H in a harmonic wire, m = 1: a lower bound from the local energy, built term by term

An electron moves at distance r from a charge 1 fixed at the origin, and at distance ρ from the z axis. A harmonic trap centred on the origin has frequency 0 along z and 2 across. E is the lowest level with angular momentum 1 about the z axis. In atomic units
  H = −∇²/2 + V, with V = 2ρ² − 1/r.
A large variational calculation gives E ≈ 3.21217 (computed), and the continuum for this symmetry starts at 4. The task is to prove a lower bound without a basis set.

The configurations are 0 ≤ ρ ≤ r. The lowest state is unique and has no nodes beyond those that its symmetry forces, so it is χ times a function of r and ρ, where χ = x + iy. As ∇²χ = 0, ∇²(χf) = χΔf, where Δf = ∇²f + 2∇χ·∇f/χ. Then
  |∇r|² = 1, |∇ρ|² = 1, ∇r·∇ρ = ρ/r, Δr = 4/r, Δρ = 3/ρ.

The local energy of φ = χ exp(−S) is
  W = Hφ/φ = V + ΔS/2 − |∇S|²/2.
For any state ψ of this form, integration by parts gives ⟨ψ|H − W|ψ⟩ = ∫|∇ψ − ψ∇φ/φ|²/2 ≥ 0, so E ≥ inf W (Barta's inequality). Here S must be finite inside the region. It may have cusps, but no kink across a surface, which would add a delta function to W. W is concave in the coefficients of S, so optimizing them is a convex problem with one constraint for each configuration, and only a few constraints are active. Adding a multiple of f to S changes W at the rate Δf/2 − ∇S·∇f. It can raise the best bound by at most its coefficient times the sum of these rates, weighted by the active constraints' Lagrange multipliers. Limits are for ε → 0⁺. Where W diverges, the constraint is that its leading coefficient is not negative, and the rates are those of that coefficient. The rates use the printed coefficients. Multipliers and optimized values are only computed. The multipliers add up to 1, apart from those where W diverges, and negligible ones are left out. “Proved” means that W ≥ the bound, with its denominators cleared, was verified rigorously for all configurations by Bernstein subdivision. Proved bounds are rounded down, and the gaps and their percentages come from the bounds and E as printed.

Start with S = αr, for which
  W = (2α − 1)/r − α²/2 + 2ρ².
With α = 0.5, E ≥ −0.2 is proved, which leaves a gap of 3.4 to the computed E.
At the optimum, the active constraints are:
  (1) r = 1/ε, ρ = 0 (far away, along the axis): W → −α²/2, multiplier 0.75
  (2) r = 1, ρ = 0 (along the axis): W = −α²/2 + 2α − 1, multiplier 0.25
Constraint (2) lies on ρ = 0, where
  W = (2α − 1)/r − α²/2.

Each new term comes from a scan of simple ones, with constants sized from the variational wave function. Every candidate in turn is added, with all the coefficients roughly optimized, and one is picked by how much of the gap it closes, with a penalty for a long Δf. The other candidates shown are sampled afterwards, favouring those that gain, but leaving out any that beat it or nearly tie. Pairs of the candidates shown are tried too, though some may be skipped. A pair is kept only if it looks clearly better than those tried that include the term picked and have no tiny coefficient. The search also tries dropping a term that it added earlier, or changing any constant in it. These tries are reported only when they are adopted.

Round 1. About 50 candidates are tried for a term βf, including these:
  f = r²ρ²/(0.5 + r²), Δf = 8r²/(0.5 + r²) + 18ρ²/(0.5 + r²) − 26r²ρ²/(0.5 + r²)² + 8r⁴ρ²/(0.5 + r²)³.
  f = ρ²/(3 + ρ²), Δf = 72/(3 + ρ²)³.
  f = ρ²/(1 + ρ²), Δf = 8/(1 + ρ²)³.
  f = ρ², Δf = 8.
With all the coefficients optimized again:
  f | rates at (1), (2) | weighted sum | best β | bound
  r²ρ²/(0.5 + r²) | 4, 2.7 | 3.7 | 0.81 | 2.7
  ρ²/(3 + ρ²) | 1.3, 1.3 | 1.3 | 2.8 | 2.4
  ρ²/(1 + ρ²) | 4, 4 | 4 | 1.6 | 1.9
  ρ² | 4, 4 | 4 | 0.79 | 3.0
Keep ρ², so that S = αr + βρ².
With β = 0.8 and α = 0.6, E ≥ 2.95 is proved, which leaves a gap of 0.26.
At the optimum, the active constraint is:
  (1) r = 0.94, ρ = 0.94 (perpendicular to the axis): multiplier 1
Constraint (1) lies on r = ρ, where
  W = (2α − 1)/ρ + 4β + 2ρ² − (α + 2βρ)²/2.

Round 2. About 50 candidates are tried for a term γf, including these:
  f = ln(3 + ρ), Δf = 3/(ρ(3 + ρ)) − 1/(3 + ρ)². It makes εW → γ/2 at r = 1 + ε, ρ = ε, so γ ≥ 0.
  f = ρ³/r², Δf = 15ρ/r² − 14ρ³/r⁴.
  f = ρ⁶/r⁵, Δf = 48ρ⁴/r⁵ − 50ρ⁶/r⁷.
  f = ρ²/(2 + r²), Δf = 8/(2 + r²) − 18ρ²/(2 + r²)² + 8r²ρ²/(2 + r²)³.
  f = rρ²/(1 + r), Δf = 8r/(1 + r) + 8ρ²/(r(1 + r)) − 10ρ²/(1 + r)² + 2rρ²/(1 + r)³.
  f = ρ²/(0.5 + r²), Δf = 8/(0.5 + r²) − 18ρ²/(0.5 + r²)² + 8r²ρ²/(0.5 + r²)³.
With all the coefficients optimized again:
  f | rate at (1) | best γ | bound
  ln(3 + ρ) | −0.16 | no gain (meaning under about 1% of what is left to gain)
  ρ³/r² | −1.6 | −0.11 | 3.092
  ρ⁶/r⁵ | −3.2 | −0.033 | 3.035
  ρ²/(2 + r²) | −0.39 | −0.40 | 3.127
  rρ²/(1 + r) | 0.41 | 0.40 | 3.111
  ρ²/(0.5 + r²) | −1.1 | −0.11 | 3.078
Keep ρ²/(2 + r²), so that S = αr + βρ² + γρ²/(2 + r²).
With γ = −0.4, β = 0.88 and α = 0.69, E ≥ 3.123 is proved, which leaves a gap of 0.089.
At the optimum, the active constraints are:
  (1) r = 1.35, ρ = 1.35 (perpendicular to the axis): multiplier 0.35
  (2) r = 0.86, ρ = 0.86 (perpendicular to the axis): multiplier 0.34
  (3) r = 1, ρ = 0 (along the axis): W = −α²/2 + 2α + 4β + 4γ/3 − 1, multiplier 0.31

Round 3. About 45 candidates are tried for a term δf, including these:
  f = ρ³/(3 + r), Δf = 15ρ/(3 + r) − 10ρ³/(r(3 + r)²) + 2ρ³/(3 + r)³.
  f = ρ²/(r(0.5 + r)), Δf = 8/(r(0.5 + r)) − 6ρ²/(r³(0.5 + r)) − 6ρ²/(r²(0.5 + r)²) + 2ρ²/(r(0.5 + r)³).
  f = r²/(0.5 + r²), Δf = 4(5 + 2r²)/(1 + 2r²)³.
  f = ρ⁴/(2 + r²), Δf = 24ρ²/(2 + r²) − 26ρ⁴/(2 + r²)² + 8r²ρ⁴/(2 + r²)³.
With all the coefficients optimized again:
  f | rates at (1), (2), (3) | weighted sum | best δ | bound
  ρ³/(3 + r) | −1.4, 0.36, 0 | −0.37 | −0.23 | 3.158
  ρ²/(r(0.5 + r)) | −0.69, −0.97, 2.7 | 0.27 | 0.018 | 3.129
  r²/(0.5 + r²) | −0.56, −0.28, 0.21 | −0.23 | −0.12 | 3.146
  ρ⁴/(2 + r²) | −2.5, 0.75, 0 | −0.62 | −0.085 | 3.166
Keep ρ⁴/(2 + r²), so that S = αr + βρ² + γρ²/(2 + r²) + δρ⁴/(2 + r²).
With δ = −0.09, γ = −0.64, β = 0.98 and α = 0.695, E ≥ 3.165 is proved, which leaves a gap of 0.047.
At the optimum, the active constraints are:
  (1) r = 0.92, ρ = 0.7 (at 50° to the axis): multiplier 0.71
  (2) r = 1.53, ρ = 1.4 (at 66° to the axis): multiplier 0.29

Round 4. About 40 candidates are tried for a term ηf, including these:
  f = ρ⁴/(5 + r²), Δf = 24ρ²/(5 + r²) − 26ρ⁴/(5 + r²)² + 8r²ρ⁴/(5 + r²)³.
  f = ρ⁴/(0.5 + r)⁴, Δf = 24ρ²/(0.5 + r)⁴ − 48ρ⁴/(r(0.5 + r)⁵) + 20ρ⁴/(0.5 + r)⁶.
  f = ln(1 + r), Δf = 4/(r(1 + r)) − 1/(1 + r)².
  f = ρ⁴/(0.5 + r²), Δf = 24ρ²/(0.5 + r²) − 26ρ⁴/(0.5 + r²)² + 8r²ρ⁴/(0.5 + r²)³.
With all the coefficients optimized again:
  f | rates at (1), (2) | weighted sum | best η | bound
  ρ⁴/(5 + r²) | 0.563, −1.46 | −0.024 | no gain
  ρ⁴/(0.5 + r)⁴ | 0.37, −0.45 | 0.13 | 0.030 | 3.170
  ln(1 + r) | 0.19, −0.70 | −0.068 | −0.44 | 3.191
  ρ⁴/(0.5 + r²) | 1.7, −3.6 | 0.16 | 0.024 | 3.169
Keep ln(1 + r), so that S = αr + βρ² + γρ²/(2 + r²) + δρ⁴/(2 + r²) + η ln(1 + r).
With η = −0.44, δ = −0.06, γ = −0.526, β = 0.912 and α = 0.956, E ≥ 3.19 is proved, which leaves a gap of 0.022.
At the optimum, the active constraints are:
  (1) r = 1.43, ρ = 1.21 (at 58° to the axis): multiplier 0.54
  (2) r = 0.82, ρ = 0.52 (at 39° to the axis): multiplier 0.29
  (3) r = 0.6, ρ = 0.6 (perpendicular to the axis): multiplier 0.14
  (4) r = 1/ε, ρ = 0 (far away, along the axis): W → 4β − α²/2, multiplier 0.03

Round 5. About 35 candidates are tried for a term ζf, including these:
  f = ρ²/(5 + r²), Δf = 8/(5 + r²) − 18ρ²/(5 + r²)² + 8r²ρ²/(5 + r²)³.
  f = ρ²/(r(1 + r)), Δf = 8/(r(1 + r)) − 6ρ²/(r³(1 + r)) − 6ρ²/(r²(1 + r)²) + 2ρ²/(r(1 + r)³).
  f = ρ⁴/r³, Δf = 24ρ²/r³ − 24ρ⁴/r⁵.
  f = ρ⁴/(1 + r)⁴, Δf = 24ρ²/(1 + r)⁴ − 48ρ⁴/(r(1 + r)⁵) + 20ρ⁴/(1 + r)⁶.
  f = ln(3 + ρ). It makes εW → ζ/2 at r = 1 + ε, ρ = ε, so ζ ≥ 0.
  f = ρ³/r, Δf = 15ρ/r − 8ρ³/r³.
With all the coefficients optimized again:
  f | rates at (1), (2), (3), (4) | weighted sum | best ζ | bound
  ρ²/(5 + r²) | −0.342, 0.429, 0.318, 0 | −0.016 | −0.46 | 3.1968
  ρ²/(r(1 + r)) | −0.409, 1.11, −0.581, 0 | 0.020 | no gain
  ρ⁴/r³ | −0.78, 2.9, −1.5, 0 | 0.21 | no gain
  ρ⁴/(1 + r)⁴ | −0.093, 0.16, 0.12, 0 | 0.013 | 0.034 | 3.1910
  ln(3 + ρ) | −0.35, 0.44, 0.23, +∞ | +∞ | 0.031 | 3.1921
  ρ³/r | −1.87, 2.80, 1.67, 0 | 0.036 | no gain
Keep ρ²/(5 + r²), so that S = αr + βρ² + γρ²/(2 + r²) + δρ⁴/(2 + r²) + η ln(1 + r) + ζρ²/(5 + r²).
With ζ = −0.5, η = −0.52, δ = −0.06, γ = −0.365, β = 0.9338 and α = 1.02, E ≥ 3.1964 is proved, which leaves a gap of 0.016.

In all, S = 1.02r + 0.9338ρ² − 0.365ρ²/(2 + r²) − 0.06ρ⁴/(2 + r²) − 0.52 ln(1 + r) − 0.5ρ²/(5 + r²)
gives E ≥ 3.1964. The gap is 0.46% of the first one, and 2.0% of the binding energy. Optimized, all the terms give 3.1968, and leaving out one that was added earlier would give:
  without ρ²: 0.0
  without ρ²/(2 + r²): 3.177
  without ρ⁴/(2 + r²): 3.152
  without ln(1 + r): 3.166